Raising a lower bound with many small moment matrices: 5 electrons in 4 orbitals of O=CH···CH₃···CH₂CH₃ with C1 1.62 Å from C5 and 2.72 Å from C8

The reacting complex O=CH···CH₃···CH₂CH₃, with C1 1.62 Å from C5 and 2.72 Å from C8, in a straight line. We keep 5 electrons in 4 delocalized ROHF/6-31G orbitals of the doublet, named by their main parts, and freeze the other 36. Filled in the mean field: 1 = sp(C1→C5) + sp(C5→C1) + p(O), 2 = sp(C1→C5) − p(O). Half filled: 3 = sp(C8). Empty: 4 = sp(C1→C5) − sp(C5→C1).

Let a_p and b_p remove an up and a down electron from orbital p, and E_pq = a_p†a_q + b_p†b_q. Then H = Σ h_pq E_pq + ½ Σ (pq|rs) (E_pq E_rs − δ_qr E_ps) is defined by these rounded integrals, with h_pq = h_qp and (pq|rs) = (qp|rs) = (rs|pq). Any others are set to zero. That can drop small repulsion integrals. With that and the rounding, this H is only a model of the active space. Energies are in millihartree.
h11 = −2166, h22 = −1914, h33 = −981, h44 = −1319, h12 = 21, h13 = −32, h14 = 94, h23 = −24, h24 = 45, h34 = 75
(11|11) = 573, (11|22) = 404, (11|33) = 162, (11|44) = 556, (22|22) = 622, (22|33) = 127, (22|44) = 357, (33|33) = 581, (33|44) = 187, (44|44) = 595
(12|12) = 110, (13|13) = 4, (14|14) = 128, (23|23) = 2, (24|24) = 47, (34|34) = 6
(11|12) = 76, (11|13) = 28, (11|14) = −47, (11|23) = 15, (11|24) = 7, (11|34) = −26, (22|12) = −120, (22|13) = 9, (22|14) = −10, (22|23) = 21, (22|24) = −70, (22|34) = −19, (33|12) = 24, (33|13) = −19, (33|14) = 22, (33|23) = −20, (33|24) = 19, (33|34) = 37, (44|12) = 101, (44|13) = 25, (44|14) = −16, (44|23) = 11, (44|24) = 36, (44|34) = −23
(12|13) = 8, (12|14) = 9, (12|23) = −4, (12|24) = 51, (13|14) = −10, (13|23) = 2, (13|34) = −3, (14|23) = −4, (14|24) = 51, (14|34) = 12, (23|24) = −4, (23|34) = −2, (24|34) = 4

E₀ is the lowest energy of this finite-basis H for 5 electrons with total spin 1/2. ⟨H⟩ is linear in the moments γ_pq = ⟨E_pq⟩ and Γ(pq|rs) = ⟨E_pq E_rs⟩ − δ_qr γ_ps, the spin-free one- and two-electron reduced density matrices (RDMs). As H is real, we can take the state to be real, with γ_pq = γ_qp and Γ(pq|rs) = Γ(rs|pq) = Γ(qp|sr). Minimizing ⟨H⟩ over all values of the moments that meet a chosen set of necessary conditions is a semidefinite program, and gives a lower bound (the variational 2-RDM method, or bootstrap).

Our operators are the excitations E_pq, the triplet excitations M_pq = √6 b_p†a_q, the singlet pairs S_pq = b_q a_p + b_p a_q, the triplet pairs T_pq = √6 a_q a_p, the hole pairs S† and T†, and c_p = √2 a_p and c†. The square roots only clear fractions. Averaging a state over all directions of its spin leaves γ and Γ unchanged, so we always do so, for trial states too. Then γ and Γ determine the averages of our operators' products. Normal ordering gives
⟨M_pq†M_rs⟩ = 3δ_pr γ_qs − Γ(qp|rs) − 2Γ(qs|rp)
⟨S_pq†S_rs⟩ = Γ(pr|qs) + Γ(ps|qr)
⟨T_pq†T_rs⟩ = Γ(pr|qs) − Γ(ps|qr)
For holes, add 2δ_pq w_rs + 2δ_rs w_pq − δ_ps w_rq − δ_rq w_ps to each Γ(pq|rs), where w = δ − γ.

The N-representability conditions that we impose are:
- Sum rules, two for the number of electrons and one for the total spin: Σ γ_pp = 5, Σ_r Γ(pq|rr) = 4γ_pq and Σ Γ(pq|qp) = −4.
- Box bounds: 0 ≤ γ_pp ≤ 2, 0 ≤ Γ(pp|qq) ≤ 4, and any other γ is within ±1 and Γ within ±2.
- ⟨A†A⟩ ≥ 0 for each single operator A above.
- The square O†O has ⟨O†O⟩ ≥ 0 for every real combination O of the operators in a chosen basis, so that their moment matrix ⟨A†B⟩ is positive semidefinite. It has a block for each type of operator, and the constant 1 counts as type E. Complete blocks give the P (S, T), Q (S†, T†) and G (E, M) conditions.

This H is small enough to diagonalize, so we do that first. To make a trial state, we take the main kets of the exact lowest state, and optimize and round their amplitudes. This trial state, which we don't normalize, gives an upper bound. In its kets, pq creates the singlet pair a_p†b_q† + a_q†b_p†, pp creates a_p†b_p†, and a lone p creates a_p†.
ψ = 200|11 22 3⟩ − 15|22 44 3⟩ + 8|12 44 3⟩ − 6|11 44 3⟩ − 2|22 33 4⟩ + 2|22 44 1⟩
Its energy is U ≈ −5993.336, and its correlation energy, counted from its first ket, is 15.3. The orbitals hold 1.99, 2.00, 1.00 and 0.02 electrons, each rounded separately. By the gap we mean U minus the lower bound, and by a gain or loss a rise or fall of the lower bound. We also solve with complete blocks beforehand, and use that bound and E₀ to judge our progress and decide when to stop.

We start with these operators in the basis:
Complete blocks: E, T
The bound is then −6008.58.

Small matrices are cheaper than large ones, so instead of enlarging that basis we now choose small sets of operators of one type, and require each set's own moment matrix to be positive semidefinite. Sets may overlap. A step can start a new set, extend one, or merge two, and its cost is the number of new entries below the diagonal. At each step we look for moves that would rule out the current minimizer, and shortlist them by cheap estimates that use ψ. We try each candidate by solving again, and keep the one that gains most for its cost. Those that we show or work through are picked afterwards: the best of each sort of move, and a random sample of the others. Choices are made before rounding, and ties or very near ties are broken arbitrarily. Gains, losses and computed bounds follow from the rounded gaps, so a very small gain or loss shows as zero. Moments, matrix entries, weights and other diagnostics are each rounded from unrounded values, so they can disagree in the last digits, or show as zero when small. Numbers are computed in floating point unless they are called proved. Proved bounds are rounded outwards, and the windows between them come from the printed numbers, as do percentages. By the minimizer we mean the optimal moments, taken near their analytic centre if they aren't unique.

Steps 1 to 15, showing only what we keep:
step | gap | choice | cost | gain
1 | 15.24 | start {M14, M41} | 1 | 7.22
2 | 8.02 | start {M24, M42} | 1 | 1.87
3 | 6.15 | add M42 to {M14, M41} | 2 | 2.09
4 | 4.06 | start {S12†, S22†} | 1 | 0.50
5 | 3.56 | merge {M24, M42} and {M14, M41, M42} | 2 | 0.98
6 | 2.576 | start {S14†, S33†} | 1 | 0.235
7 | 2.341 | start {S33†, S44†} | 1 | 0.188
8 | 2.153 | start {S11†, S44†} | 1 | 0.168
9 | 1.985 | add S22† to {S11†, S44†} | 2 | 0.310
10 | 1.675 | start {S23†, S33†} | 1 | 0.094
11 | 1.581 | start {S11†, S33†} | 1 | 0.065
12 | 1.516 | start {T13†, T23†} | 1 | 0.047
13 | 1.469 | start {S33, S44} | 1 | 0.039
14 | 1.430 | add M33 to {M14, M24, M41, M42} | 4 | 0.169
15 | 1.261 | start {S12†, S33†} | 1 | 0.096

The dual solution is a certificate: it writes ⟨H⟩ as the bound plus nonnegative terms, such as weighted squares. A term's slack is its value in ψ, so the slacks add up to the gap and show where the bound, or ψ, falls short. In a tight certificate, an operator's square can therefore have a large weight only if the operator nearly annihilates ψ. A certificate's split into squares isn't unique, so squares that we quote in different places can come from different splits.

Step 16. The gap is 1.165. We try 18 candidates, and show 4.
Terms with most slack, taking at most one from each block: the square of E14 − 0.49 E11 − 0.4 E22 + 1.78 + … with weight 294 has 0.31; the square of M14 + 0.3 M24 − 0.09 M41 − 0.05 M42 + … with weight 87 has 0.12.
The off-diagonal moments that lower the minimizer's energy most, relative to ψ, are Γ(24|24) = −0.082 (−0.059 in ψ; coefficient 47 in ⟨H⟩, counting every term with this moment), Γ(14|14) = −0.156 (−0.149 in ψ; coefficient 128 in ⟨H⟩), Γ(22|24) = 0.007 (0.000 in ψ; coefficient −140 in ⟨H⟩) and Γ(11|23) = −0.019 (0.000 in ψ; coefficient 30 in ⟨H⟩).
The minimizer has Γ(11|13) = −0.007 (0.000 in ψ; coefficient 56 in ⟨H⟩). For A = S13†, B = S11† and C = S44†,
⟨A†A⟩ = 2 − γ11 − γ33 + Γ(11|33) + Γ(13|31) = 0
⟨A†B⟩ = −2γ13 + 2Γ(11|13) = −0.015, ⟨B†B⟩ = 4 − 4γ11 + 2Γ(11|11) = 0.027
⟨A†C⟩ = 2Γ(14|34) = −0.05, ⟨B†C⟩ = 2Γ(14|14) = −0.31, ⟨C†C⟩ = 4 − 4γ44 + 2Γ(44|44) = 3.95
So O = A + 0.9B + 0.1C has ⟨O†O⟩ = −0.031, against 0.010 in ψ.
candidate | a violated O | ⟨O†O⟩ | in ψ | cost | gain
merge {S12†, S22†} and {S12†, S33†} | S33† + 0.9 S22† | −0.12 | 0.003 | 1 | 0.038
add S22† to {S14†, S33†} | S33† + 0.9 S22† | −0.12 | 0.003 | 2 | 0.039
add S13† to {S11†, S22†, S44†} | S13† + 0.9 S11† + 0.1 S44† | −0.031 | 0.010 | 3 | 0.144
start {T23†, T24†} | T24† − 0.6 T23† | −0.0069 | 0.0027 | 1 | 0.053
We start {T23†, T24†}.

Step 17. The gap is 1.112. We try 21 candidates, and show 6.
Slack in each block or other part of the certificate, leaving out any that rounds to zero: single operators 0.07, E 0.64, M 0.17, S 0.02, S† 0.12, T 0.08, T† 0.01.
The minimizer has Γ(12|43) = −0.008 (0.001 in ψ; coefficient 0 in ⟨H⟩). For A = S23† and B = S14†,
⟨A†A⟩ = 2 − γ22 − γ33 + Γ(22|33) + Γ(23|32) = 0.000
⟨A†B⟩ = Γ(12|43) + Γ(13|42) = −0.008, ⟨B†B⟩ = 2 − γ11 − γ44 + Γ(11|44) + Γ(14|41) = 0.001
So O = A + 0.9B has ⟨O†O⟩ = −0.014, against 0.0033 in ψ.
candidate | a violated O | ⟨O†O⟩ | in ψ | cost | gain
merge {S14†, S33†} and {S23†, S33†} | S23† + 0.9 S14† | −0.014 | 0.0033 | 1 | 0.053
merge {S33†, S44†} and {S11†, S22†, S44†} | S22† + S33† − 0.1 S11† | −0.095 | 0.0024 | 2 | 0.030
add S24† to {S12†, S22†} | S24† − 0.9 S22† + 0.7 S12† | −0.0070 | <0.00001 | 2 | 0.079
add T14† to {T13†, T23†} | T14† + 0.8 T23† − 0.5 T13† | −0.018 | 0.0002 | 2 | 0.102
start {S13†, S23†} | S13† − S23† | −0.0023 | 0.0014 | 1 | 0.020
start {T14†, T23†} | T14† + 0.5 T23† | −0.0049 | 0.0033 | 1 | 0.059
We start {T14†, T23†}.

Step 18. The gap is 1.053. We try 24 candidates, and show 7.
The minimizer has Γ(11|13) = −0.007 (0.000 in ψ; coefficient 56 in ⟨H⟩). For A = S13†, B = S11† and C = S44†,
⟨A†A⟩ = 2 − γ11 − γ33 + Γ(11|33) + Γ(13|31) = 0
⟨A†B⟩ = −2γ13 + 2Γ(11|13) = −0.011, ⟨B†B⟩ = 4 − 4γ11 + 2Γ(11|11) = 0.029
⟨A†C⟩ = 2Γ(14|34) = −0.05, ⟨B†C⟩ = 2Γ(14|14) = −0.31, ⟨C†C⟩ = 4 − 4γ44 + 2Γ(44|44) = 3.95
So O = A + 0.8B + 0.1C has ⟨O†O⟩ = −0.019, against 0.012 in ψ.
candidate | a violated O | ⟨O†O⟩ | in ψ | cost | gain
merge {S33†, S44†} and {S11†, S22†, S44†} | S33† + 0.9 S22† − 0.1 S11† | −0.065 | 0.0019 | 2 | 0.019
merge {T13†, T23†} and {T14†, T23†} | T14† − 0.4 T13† | −0.0060 | 0.0020 | 1 | 0.043
merge {T23†, T24†} and {T14†, T23†} | T14† − T24† | −0.0034 | 0.00030 | 1 | 0.017
add S13† to {S11†, S22†, S44†} | S13† + 0.8 S11† + 0.1 S44† | −0.019 | 0.012 | 3 | 0.092
start {M11, M22} | M11 + 0.8 M22 | −0.0070 | 0.00068 | 1 | 0.013
start {S13†, S14†} | S13† − 0.9 S14† | −0.014 | 0.0060 | 1 | 0.015
start {T13†, T14†} | T14† − 0.4 T13† | −0.0060 | 0.0020 | 1 | 0.034
We merge {T13†, T23†} and {T14†, T23†}.

Step 19. The gap is 1.010. We try 24 candidates, and show 5.
The minimizer has γ12 = −0.0095 (−0.0083 in ψ; coefficient 42 in ⟨H⟩) and γ44 = 0.0207 (0.0196 in ψ). For A = T14†, B = T24† and C = T13†,
⟨A†A⟩ = 6 − 3γ11 − 3γ44 + Γ(11|44) − Γ(14|41) = 0
⟨A†B⟩ = −3γ12 + Γ(12|44) − Γ(14|42) = 0.0026, ⟨B†B⟩ = 6 − 3γ22 − 3γ44 + Γ(22|44) − Γ(24|42) = 0.0002
⟨A†C⟩ = −3γ34 + Γ(11|34) − Γ(13|41) = 0.000, ⟨B†C⟩ = Γ(12|34) − Γ(14|32) = 0.001, ⟨C†C⟩ = 6 − 3γ11 − 3γ33 + Γ(11|33) − Γ(13|31) = 0.03
So O = A − B + 0.1C has ⟨O†O⟩ = −0.0049, against 0.0010 in ψ.
candidate | a violated O | ⟨O†O⟩ | in ψ | cost | gain
merge {T23†, T24†} and {T13†, T14†, T23†} | T14† − T24† + 0.1 T13† | −0.0049 | 0.0010 | 2 | 0.036
add S33† to {S12†, S22†} | S33† + 0.9 S22† | −0.061 | 0.0033 | 2 | 0.014
add S13† to {S11†, S22†, S44†} | S11† + S13† + 0.1 S44† | −0.031 | 0.0091 | 3 | 0.108
start {M11, M21} | M11 − 0.9 M21 | −0.0055 | 0.0013 | 1 | 0.013
start {S13†, S14†} | S13† + S14† | −0.0071 | 0.0088 | 1 | 0.040
We start {S13†, S14†}.

Step 20. The gap is 0.970. We try 24 candidates, and show 6.
The minimizer has γ12 = −0.0094 (−0.0083 in ψ; coefficient 42 in ⟨H⟩) and γ44 = 0.0206 (0.0196 in ψ). For A = T14†, B = T24† and C = T13†,
⟨A†A⟩ = 6 − 3γ11 − 3γ44 + Γ(11|44) − Γ(14|41) = 0.0001
⟨A†B⟩ = −3γ12 + Γ(12|44) − Γ(14|42) = 0.0024, ⟨B†B⟩ = 6 − 3γ22 − 3γ44 + Γ(22|44) − Γ(24|42) = 0.0002
⟨A†C⟩ = −3γ34 + Γ(11|34) − Γ(13|41) = 0.00, ⟨B†C⟩ = Γ(12|34) − Γ(14|32) = 0.00, ⟨C†C⟩ = 6 − 3γ11 − 3γ33 + Γ(11|33) − Γ(13|31) = 0.02
So O = A − B + 0.01C has ⟨O†O⟩ = −0.0045, against 0.00034 in ψ.
candidate | a violated O | ⟨O†O⟩ | in ψ | cost | gain
merge {S33†, S44†} and {S11†, S22†, S44†} | S33† + 0.9 S22† − 0.1 S11† | −0.060 | 0.0019 | 2 | 0.016
merge {S11†, S22†, S44†} and {S13†, S14†} | S11† + S13† + 0.1 S44† + 0.01 S14† | −0.027 | 0.0091 | 6 | 0.129
merge {T23†, T24†} and {T13†, T14†, T23†} | T14† − T24† + 0.01 T13† | −0.0045 | 0.00034 | 2 | 0.026
add M31 to {M14, M24, M33, M41, M42} | M14 − 0.08 M41 − 0.04 M42 + 0.02 M31 | −0.00087 | 0.00075 | 5 | 0.067
add M34 to {M14, M24, M33, M41, M42} | M14 + 0.6 M34 − 0.1 M41 − 0.04 M42 | −0.014 | 0.014 | 5 | 0.132
start {T14†, T24†} | T14† − T24† | −0.0047 | 0.00030 | 1 | 0.020
We add M34 to {M14, M24, M33, M41, M42}.

Step 21. The gap is 0.838. We try 21 candidates, and show 6.
Terms with most slack: the square of E14 − 0.64 E11 − 0.62 E44 + 2.08 + … with weight 250 has 0.23; the square of M14 + 0.21 M24 − 0.09 M41 + 0.06 M34 + … with weight 98 has 0.11; the square of S12† − 0.93 S22† with weight 82 has 0.05.
The minimizer has Γ(22|24) = 0.005 (0.000 in ψ; coefficient −140 in ⟨H⟩). For A = S24†, B = S22† and C = S12†,
⟨A†A⟩ = 2 − γ22 − γ44 + Γ(22|44) + Γ(24|42) = 0.0006
⟨A†B⟩ = −2γ24 + 2Γ(22|24) = 0.0029, ⟨B†B⟩ = 4 − 4γ22 + 2Γ(22|22) = 0.0070
⟨A†C⟩ = −γ14 + Γ(12|24) + Γ(14|22) = −0.0003, ⟨B†C⟩ = −2γ12 + 2Γ(12|22) = 0.0065, ⟨C†C⟩ = 2 − γ11 − γ22 + Γ(11|22) + Γ(12|21) = 0.006
So O = A − 0.8B + 0.7C has ⟨O†O⟩ = −0.0043, against 0.00006 in ψ.
candidate | a violated O | ⟨O†O⟩ | in ψ | cost | gain
merge {S12†, S22†} and {S12†, S33†} | S33† + 0.9 S22† | −0.059 | 0.0033 | 1 | 0.014
merge {T23†, T24†} and {T13†, T14†, T23†} | T14† − T24† + 0.03 T13† | −0.0054 | 0.00045 | 2 | 0.032
add S24† to {S12†, S22†} | S24† − 0.8 S22† + 0.7 S12† | −0.0043 | 0.00006 | 2 | 0.039
add S34† to {S11†, S22†, S44†} | S11† + 0.9 S22† + 0.1 S44† − 0.06 S34† | −0.0030 | 0.0016 | 3 | 0.051
add S22† to {S11†, S33†} | S33† + 0.9 S22† | −0.059 | 0.0033 | 2 | 0.014
start {T14†, T24†} | T14† − T24† | −0.0054 | 0.00030 | 1 | 0.028
We start {T14†, T24†}.

Step 22. The gap is 0.810. We try 18 candidates, and show 9.
The minimizer has Γ(23|23) = −0.04 (0.00 in ψ; coefficient 2 in ⟨H⟩). For A = S22†, B = S33† and C = S23†,
⟨A†A⟩ = 4 − 4γ22 + 2Γ(22|22) = 0.01
⟨A†B⟩ = 2Γ(23|23) = −0.073, ⟨B†B⟩ = 4 − 4γ33 + 2Γ(33|33) = 0.00
⟨A†C⟩ = −2γ23 + 2Γ(22|23) = 0.00, ⟨B†C⟩ = −2γ23 + 2Γ(23|33) = 0.00, ⟨C†C⟩ = 2 − γ22 − γ33 + Γ(22|33) + Γ(23|32) = 0.00
So O = A + B − 0.03C has ⟨O†O⟩ = −0.14, against 0.004 in ψ.
candidate | a violated O | ⟨O†O⟩ | in ψ | cost | gain
merge {S12†, S22†} and {S12†, S33†} | S22† + S33† | −0.14 | 0.004 | 1 | 0.040
merge {S14†, S33†} and {S11†, S22†, S44†} | S22† + S33† + 0.1 S11† + 0.04 S44† | −0.15 | <0.001 | 6 | 0.065
merge {S11†, S22†, S44†} and {S23†, S33†} | S22† + S33† − 0.03 S23† | −0.14 | 0.004 | 6 | 0.048
merge {S11†, S22†, S44†} and {S11†, S33†} | S22† + S33† | −0.14 | 0.004 | 2 | 0.044
add S24† to {S11†, S22†, S44†} | S24† − 0.9 S22† − 0.03 S44† | −0.0033 | 0.00004 | 3 | 0.066
add S33† to {S11†, S22†, S44†} | S22† + S33† | −0.14 | 0.004 | 3 | 0.044
add S22† to {S23†, S33†} | S22† + S33† | −0.14 | 0.004 | 2 | 0.041
add S22† to {S11†, S33†} | S22† + S33† | −0.14 | 0.004 | 2 | 0.041
start {S22†, S33†} | S22† + S33† | −0.14 | 0.004 | 1 | 0.040
We merge {S12†, S22†} and {S12†, S33†}.

Step 23. The gap is 0.770. We try 21 candidates, and show 6.
Off the diagonal, the energy is lowered most by Γ(24|24) = −0.074 (−0.059 in ψ; coefficient 47 in ⟨H⟩), Γ(14|14) = −0.154 (−0.149 in ψ; coefficient 128 in ⟨H⟩) and Γ(22|24) = 0.004 (0.000 in ψ; coefficient −140 in ⟨H⟩).
The minimizer has Γ(12|34) = −0.0023 (0.0000 in ψ; coefficient 0 in ⟨H⟩) and Γ(14|32) = −0.0012 (0.0000 in ψ; coefficient −8 in ⟨H⟩). For A = S24† and B = S13†,
⟨A†A⟩ = 2 − γ22 − γ44 + Γ(22|44) + Γ(24|42) = 0.0005
⟨A†B⟩ = Γ(12|34) + Γ(14|32) = −0.0035, ⟨B†B⟩ = 2 − γ11 − γ33 + Γ(11|33) + Γ(13|31) = 0.0057
So O = A + 0.5B has ⟨O†O⟩ = −0.0016, against 0.0018 in ψ.
candidate | a violated O | ⟨O†O⟩ | in ψ | cost | gain
merge {T23†, T24†} and {T13†, T14†, T23†} | T24† − 0.9 T23† + 0.6 T13† − 0.1 T14† | −0.0033 | 0.00032 | 2 | 0.009
add M43 to {M14, M24, M33, M34, M41, M42} | M14 − 0.08 M41 − 0.04 M42 − 0.02 M43 | −0.00053 | 0.00074 | 6 | 0.062
add S11 to {S33, S44} | S33 + 0.6 S44 + 0.04 S11 | −0.0043 | 0.0065 | 2 | 0.010
add S24† to {S11†, S22†, S44†} | S24† − 0.9 S22† − 0.03 S44† | −0.0029 | 0.00004 | 3 | 0.059
start {M11, M12, M23} | M11 + 0.7 M23 + 0.4 M12 | −0.015 | 0.0025 | 3 | 0.021
start {S13†, S24†} | S24† + 0.5 S13† | −0.0016 | 0.0018 | 1 | 0.004
We add S24† to {S11†, S22†, S44†}.

Step 24. The gap is 0.711. We try 20 candidates, and show 6.
The minimizer has Γ(13|22) = 0.0011 (−0.0015 in ψ; coefficient 18 in ⟨H⟩) and γ23 = 0.0006 (−0.0004 in ψ; coefficient −48 in ⟨H⟩). For A = S23†, B = S12† and C = S22†,
⟨A†A⟩ = 2 − γ22 − γ33 + Γ(22|33) + Γ(23|32) = 0.0003
⟨A†B⟩ = −γ13 + Γ(12|23) + Γ(13|22) = 0.0040, ⟨B†B⟩ = 2 − γ11 − γ22 + Γ(11|22) + Γ(12|21) = 0.006
⟨A†C⟩ = −2γ23 + 2Γ(22|23) = −0.0002, ⟨B†C⟩ = −2γ12 + 2Γ(12|22) = 0.0061, ⟨C†C⟩ = 4 − 4γ22 + 2Γ(22|22) = 0.006
So O = A − 0.8B + 0.6C has ⟨O†O⟩ = −0.0062, against 0.0033 in ψ.
candidate | a violated O | ⟨O†O⟩ | in ψ | cost | gain
merge {S23†, S33†} and {S12†, S22†, S33†} | S23† − 0.8 S12† + 0.6 S22† | −0.0062 | 0.0033 | 2 | 0.018
add S11 to {S33, S44} | S33 + 0.5 S44 + 0.04 S11 | −0.0037 | 0.0046 | 2 | 0.008
add S23† to {S12†, S22†, S33†} | S23† − 0.5 S12† | −0.0022 | 0.0041 | 3 | 0.018
add S13† to {S11†, S22†, S24†, S44†} | S11† + 0.8 S13† + 0.1 S44† | −0.0068 | 0.0067 | 4 | 0.022
add S34† to {S11†, S22†, S24†, S44†} | S11† + 0.9 S22† + 0.1 S44† − 0.06 S34† | −0.0030 | 0.0016 | 4 | 0.052
start {S11†, S12†, S23†} | S23† − 0.8 S12† + 0.5 S11† | −0.010 | 0.0027 | 3 | 0.023
We add S34† to {S11†, S22†, S24†, S44†}.

Step 25. The gap is 0.659. We try 18 candidates, and show 6.
The minimizer has Γ(13|22) = 0.0007 (−0.0015 in ψ; coefficient 18 in ⟨H⟩) and γ13 = −0.0022 (−0.0007 in ψ; coefficient −64 in ⟨H⟩). For A = M23, B = M21 and C = M13,
⟨A†A⟩ = 3γ33 − 2Γ(22|33) − Γ(23|32) = 0.012
⟨A†B⟩ = 3γ13 − Γ(12|23) − 2Γ(13|22) = −0.010, ⟨B†B⟩ = 3γ11 − 2Γ(11|22) − Γ(12|21) = 0.008
⟨A†C⟩ = −2Γ(12|33) − Γ(13|32) = 0.016, ⟨B†C⟩ = −3Γ(12|13) = 0.006, ⟨C†C⟩ = 3γ33 − 2Γ(11|33) − Γ(13|31) = 0.026
So O = A + 0.9B − 0.7C has ⟨O†O⟩ = −0.017, against 0.0051 in ψ.
candidate | a violated O | ⟨O†O⟩ | in ψ | cost | gain
merge {S23†, S33†} and {S12†, S22†, S33†} | S23† − 0.8 S12† + 0.4 S22† | −0.0059 | 0.0041 | 2 | 0.022
add M43 to {M14, M24, M33, M34, M41, M42} | M14 − 0.08 M41 − 0.04 M42 − 0.02 M43 + 0.01 M33 | −0.00068 | 0.0010 | 6 | 0.060
add S11 to {S33, S44} | S33 + 0.5 S44 + 0.04 S11 | −0.0036 | 0.0046 | 2 | 0.008
start {M11, M13, M23} | M11 + M23 − 0.7 M13 | −0.025 | 0.011 | 3 | 0.017
start {M13, M21, M23} | M23 + 0.9 M21 − 0.7 M13 | −0.017 | 0.0051 | 3 | 0.024
start {T12†, T23†} | T12† + 0.4 T23† | −0.0027 | 0.0012 | 1 | 0.012
We start {T12†, T23†}.

Step 26. The gap is 0.647. We try 20 candidates, and show 8.
candidate | a violated O | ⟨O†O⟩ | in ψ | cost | gain
merge {S23†, S33†} and {S12†, S22†, S33†} | S23† − 0.8 S12† + 0.7 S22† | −0.0078 | 0.0030 | 2 | 0.021
merge {T13†, T14†, T23†} and {T12†, T23†} | T12† + T23† − 0.6 T13† | −0.0029 | 0.00029 | 2 | 0.009
add M43 to {M14, M24, M33, M34, M41, M42} | M14 − 0.08 M41 − 0.04 M42 − 0.02 M43 + 0.01 M33 | −0.00061 | 0.0010 | 6 | 0.057
add S13† to {S11†, S22†, S24†, S34†, S44†} | S11† + 0.9 S13† + 0.1 S44† | −0.0046 | 0.0079 | 5 | 0.025
add T12† to {T13†, T14†, T23†} | T12† + T23† − 0.6 T13† | −0.0029 | 0.00029 | 3 | 0.009
start {M11, M12} | M11 + 0.5 M12 | −0.0019 | 0.00056 | 1 | 0.012
start {M13, M21, M23} | M23 + 0.7 M21 − 0.6 M13 | −0.0063 | 0.0030 | 3 | 0.012
start {S11†, S12†, S23†} | S23† − 0.9 S12† + 0.5 S11† | −0.0078 | 0.0026 | 3 | 0.020
We start {M11, M12}.

Steps 27 to 29, showing only what we keep:
step | gap | choice | cost | gain
27 | 0.635 | add M43 to {M14, M24, M33, M34, M41, M42} | 6 | 0.068
28 | 0.567 | start {M11, M21} | 1 | 0.024
29 | 0.543 | add M44 to {M11, M21} | 2 | 0.021

We stop here, because the gap meets our target of 0.530. We did try 23 more candidates, which would have gained up to 0.041, but we leave them out. We end with 15 sets and 50 entries, for which the bound is −5993.858 and the gap is 0.522:
set | loss if removed
M11, M12 | 0.066
M14, M24, M33, M34, M41, M42, M43 | 4.09
M11, M21, M44 | 0.045
S33, S44 | 0.091
S14†, S33† | 0.049
S33†, S44† | 0.000
S23†, S33† | 0.050
S11†, S33† | 0.156
S13†, S14† | 0.007
S12†, S22†, S33† | 0.631
S11†, S22†, S24†, S34†, S44† | 0.683
T23†, T24† | 0.106
T13†, T14†, T23† | 0.113
T14†, T24† | 0.000
T12†, T23† | 0.003
Merging all the sets of each type would take 111 entries and leave a gap of 0.361.

Completing every block, which gives all of P, Q and G, would leave a gap of 0.225. Adding the T1 and T2 conditions as well, ⟨O†O + OO†⟩ ≥ 0 for every cubic O, would leave 0.164.

The sum-of-squares certificate for the conditions that we chose, rounded to rational numbers and verified in exact arithmetic, proves E₀ ≥ −5993.859. These are some of its main squares:
weight | operator | slack
386 | E44 + 0.96 E11 + 0.61 E22 − 3.15 + … | 0.08
325 | E14 + 0.14 E24 + 0.13 E21 + 0.21 + … | 0.07
177 | E24 − 0.41 E22 + 0.24 E21 + 1.1 + … | 0.05
89 | M14 + 0.32 M24 − 0.09 M41 − 0.05 M42 + … | 0.09
72 | S11† + 0.33 S22† − 0.22 S24† + 0.09 S44† + … | 0.01
58 | M24 − 0.04 M41 − 0.04 M42 + … | 0.03
The sum E11 + E44 counts the electrons in orbital 1 and orbital 4 together, and that number fluctuates much less than its parts: its variance is 0.0069 in ψ, against 0.039 for E44 alone.
Since E14 puts an electron into the nearly full orbital 1, it nearly annihilates ψ, and its square averages to only 0.015 there.
Since E24 puts an electron into the nearly full sp(C1→C5) − p(O), it nearly annihilates ψ, and its square averages to only 0.0050 there.

With the trial state, we have proved −5993.859 ≤ E₀ ≤ −5993.336, a window of 0.523, or 3.4% of ψ's correlation energy. Our earlier diagonalization gave E₀ ≈ −5993.500, so the lower bound is off by 0.359 and the upper by 0.164.